Bazley's projection for a perturbed oscillator in four dimensions

(a) A particle in four dimensions has H = −∇² + V with V = V₀ + P, V₀ = r² and P = 12/(r⁴ + 1) (ħ²/2m = 1). E₀ is its lowest energy. Bound E₀ from below using only matrix elements of 1/P.
(b) As in (a), with V₀ = 4r².

Bounds are rounded outwards (lower ones down, upper ones up). Gaps and percentages come from the rounded numbers as printed.

(a) The ground state has no node, so work among radial states. Here ∇²ψ = ψ″ + 3ψ′/r, with weight r³.

With V₀ alone the levels are eₙ = 4n + 4, so E₀ ≥ 4. As P > 0, Cauchy–Schwarz gives P ≥ Σ|φᵢ⟩(M⁻¹)ᵢⱼ⟨φⱼ| over the first few eigenfunctions, with Mᵢⱼ = (φᵢ, φⱼ/P). This leaves all other levels unmoved. Here 1/P = r⁴/12 + 1/12. In units of ‖φ₀‖², integrals are averages over e^(−r²), with ⟨rⁿ⁺²⟩/⟨rⁿ⟩ = (n + 4)/2.

Start with φ₀ = e^(−r²/2):
  M₀₀ = ⟨1/12 + r⁴/12⟩ = 1/12 + 1/2 = 7/12
The lowest level moves to 4 + 12/7 = 40/7, which is under e₁ = 8 and so bounds E₀.

Add φ₁ = (1 − r²/2)e^(−r²/2), of energy 8 and squared norm 1/2:
  M₀₁ = ⟨1/12 − r²/24 + r⁴/12 − r⁶/24⟩ = 1/12 − 1/12 + 1/2 − 1 = −1/2
  M₁₁ = ⟨1/12 − r²/12 + 5r⁴/48 − r⁶/12 + r⁸/48⟩ = 1/12 − 1/6 + 5/8 − 2 + 5/2 = 25/24
On this span the operator is diag(e) + M⁻¹diag(‖φ‖²) = [[712/103, 72/103], [144/103, 908/103]]. Its characteristic equation 103E² − 1620E + 6176 = 0 has no root below 6.492, which is under e₂ = 12 and so bounds E₀.

Add φ₂ = (1 − r² + r⁴/6)e^(−r²/2), of energy 12 and squared norm 1/3:
  M₀₂ = ⟨1/12 − r²/12 + 7r⁴/72 − r⁶/12 + r⁸/72⟩ = 1/12 − 1/6 + 7/12 − 2 + 5/3 = 1/6
  M₁₂ = ⟨1/12 − r²/8 + 5r⁴/36 − 19r⁶/144 + r⁸/18 − r¹⁰/144⟩ = 1/12 − 1/4 + 5/6 − 19/6 + 20/3 − 5 = −5/6
  M₂₂ = ⟨1/12 − r²/6 + 7r⁴/36 − 7r⁶/36 + 49r⁸/432 − r¹⁰/36 + r¹²/432⟩ = 1/12 − 1/3 + 7/6 − 14/3 + 245/18 − 20 + 35/3 = 55/36
On this span the operator is diag(e) + M⁻¹diag(‖φ‖²) = [[3944/521, 648/521, 168/521], [1296/521, 25316/2605, 1392/2605], [504/521, 2088/2605, 32496/2605]]. Its characteristic equation 2605E³ − 77532E² + 743456E − 2277120 = 0 has no root below 6.578, which is under e₃ = 16 and so bounds E₀.

Upper bound. Take ψ = (1 + r⁴)φ with φ = e^(−3r²/4), where the prefactor cancels the denominator of P. Averaging over the normalized φ², ⟨rⁿ⁺²⟩/⟨rⁿ⟩ = (n + 4)/3, so ⟨r²⟩ = 4/3, ⟨r⁴⟩ = 8/3, ⟨r⁶⟩ = 64/9, ⟨r⁸⟩ = 640/27 and ⟨r¹⁰⟩ = 2560/27. Then
  norm = ⟨r⁸ + 2r⁴ + 1⟩ = 640/27 + 16/3 + 1 = 811/27
  kinetic = ⟨9r¹⁰/4 − 12r⁸ + 41r⁶/2 − 12r⁴ + 9r²/4⟩ = 640/3 − 2560/9 + 1312/9 − 32 + 3 = 137/3
  potential = ⟨r¹⁰ + 2r⁶ + 12r⁴ + r² + 12⟩ = 2560/27 + 128/9 + 32 + 4/3 + 12 = 4168/27
and E₀ ≤ (137/3 + 4168/27)/(811/27) = 5401/811 < 6.660.

So 6.578 ≤ E₀ ≤ 6.660, a gap of 3.2% of the shift that P causes (2.59). Numerically (uncertified) E₀ ≈ 6.5919. On the same scale the lower bounds 4.000, 5.714, 6.492 and 6.578 miss it by 100%, 34%, 3.9% and 0.54%, and the upper by 2.6%.

(b) With V₀ alone the levels are eₙ = 2(4n + 4), so E₀ ≥ 8. Here 1/P = r⁴/12 + 1/12. In units of ‖φ₀‖², integrals are averages over e^(−2r²), with ⟨rⁿ⁺²⟩/⟨rⁿ⟩ = (n + 4)/4.

Start with φ₀ = e^(−r²):
  M₀₀ = ⟨1/12 + r⁴/12⟩ = 1/12 + 1/8 = 5/24
The lowest level moves to 8 + 24/5 = 64/5, which is under e₁ = 16 and so bounds E₀.

Add φ₁ = (1 − r²)e^(−r²), of energy 16 and squared norm 1/2:
  M₀₁ = ⟨1/12 − r²/12 + r⁴/12 − r⁶/12⟩ = 1/12 − 1/12 + 1/8 − 1/4 = −1/8
  M₁₁ = ⟨1/12 − r²/6 + r⁴/6 − r⁶/6 + r⁸/12⟩ = 1/12 − 1/6 + 1/4 − 1/2 + 5/8 = 7/24
On this span the operator is diag(e) + M⁻¹diag(‖φ‖²) = [[188/13, 18/13], [36/13, 238/13]]. Its characteristic equation 13E² − 426E + 3392 = 0 has no root below 13.64, which is under e₂ = 24 and so bounds E₀.

Add φ₂ = (1 − 2r² + 2r⁴/3)e^(−r²), of energy 24 and squared norm 1/3:
  M₀₂ = ⟨1/12 − r²/6 + 5r⁴/36 − r⁶/6 + r⁸/18⟩ = 1/12 − 1/6 + 5/24 − 1/2 + 5/12 = 1/24
  M₁₂ = ⟨1/12 − r²/4 + 11r⁴/36 − 11r⁶/36 + 2r⁸/9 − r¹⁰/18⟩ = 1/12 − 1/4 + 11/24 − 11/12 + 5/3 − 5/4 = −5/24
  M₂₂ = ⟨1/12 − r²/3 + 19r⁴/36 − 5r⁶/9 + 13r⁸/27 − 2r¹⁰/9 + r¹²/27⟩ = 1/12 − 1/3 + 19/24 − 5/3 + 65/18 − 5 + 35/12 = 29/72
On this span the operator is diag(e) + M⁻¹diag(‖φ‖²) = [[104/7, 27/14, 3/7], [27/7, 1109/56, 33/28], [9/7, 99/56, 711/28]]. Its characteristic equation 56E³ − 3363E² + 65200E − 405792 = 0 has no root below 13.647, which is under e₃ = 32 and so bounds E₀.

Upper bound. Take ψ = (1 + r²/4 + r⁴ + r⁶/4)φ with φ = e^(−3r²/2), where the prefactor cancels the denominator of P. Averaging over the normalized φ², ⟨rⁿ⁺²⟩/⟨rⁿ⟩ = (n + 4)/6, so ⟨r²⟩ = 2/3, ⟨r⁴⟩ = 2/3, ⟨r⁶⟩ = 8/9, ⟨r⁸⟩ = 40/27, ⟨r¹⁰⟩ = 80/27, ⟨r¹²⟩ = 560/81 and ⟨r¹⁴⟩ = 4480/243. Then
  norm = ⟨r¹²/16 + r¹⁰/2 + 9r⁸/8 + r⁶ + 33r⁴/16 + r²/2 + 1⟩ = 35/81 + 40/27 + 5/3 + 8/9 + 11/8 + 1/3 + 1 = 4651/648
  kinetic = ⟨9r¹⁴/16 + 9r¹²/4 − 21r¹⁰/8 − 6r⁸ + 289r⁶/16 − 65r⁴/4 + 25r²/4⟩ = 280/27 + 140/9 − 70/9 − 80/9 + 289/18 − 65/6 + 25/6 = 1007/54
  potential = ⟨r¹⁴/4 + 2r¹² + 9r¹⁰/2 + 19r⁸/4 + 57r⁶/4 + 59r⁴/4 + 10r² + 12⟩ = 1120/243 + 1120/81 + 40/3 + 190/27 + 38/3 + 59/6 + 20/3 + 12 = 38867/486
and E₀ ≤ (1007/54 + 38867/486)/(4651/648) < 13.741.

So 13.647 ≤ E₀ ≤ 13.741, a gap of 1.7% of the shift that P causes (5.67). Numerically (uncertified) E₀ ≈ 13.6706. On the same scale the lower bounds 8.000, 12.800, 13.640 and 13.647 miss it by 100%, 15%, 0.54% and 0.42%, and the upper by 1.2%.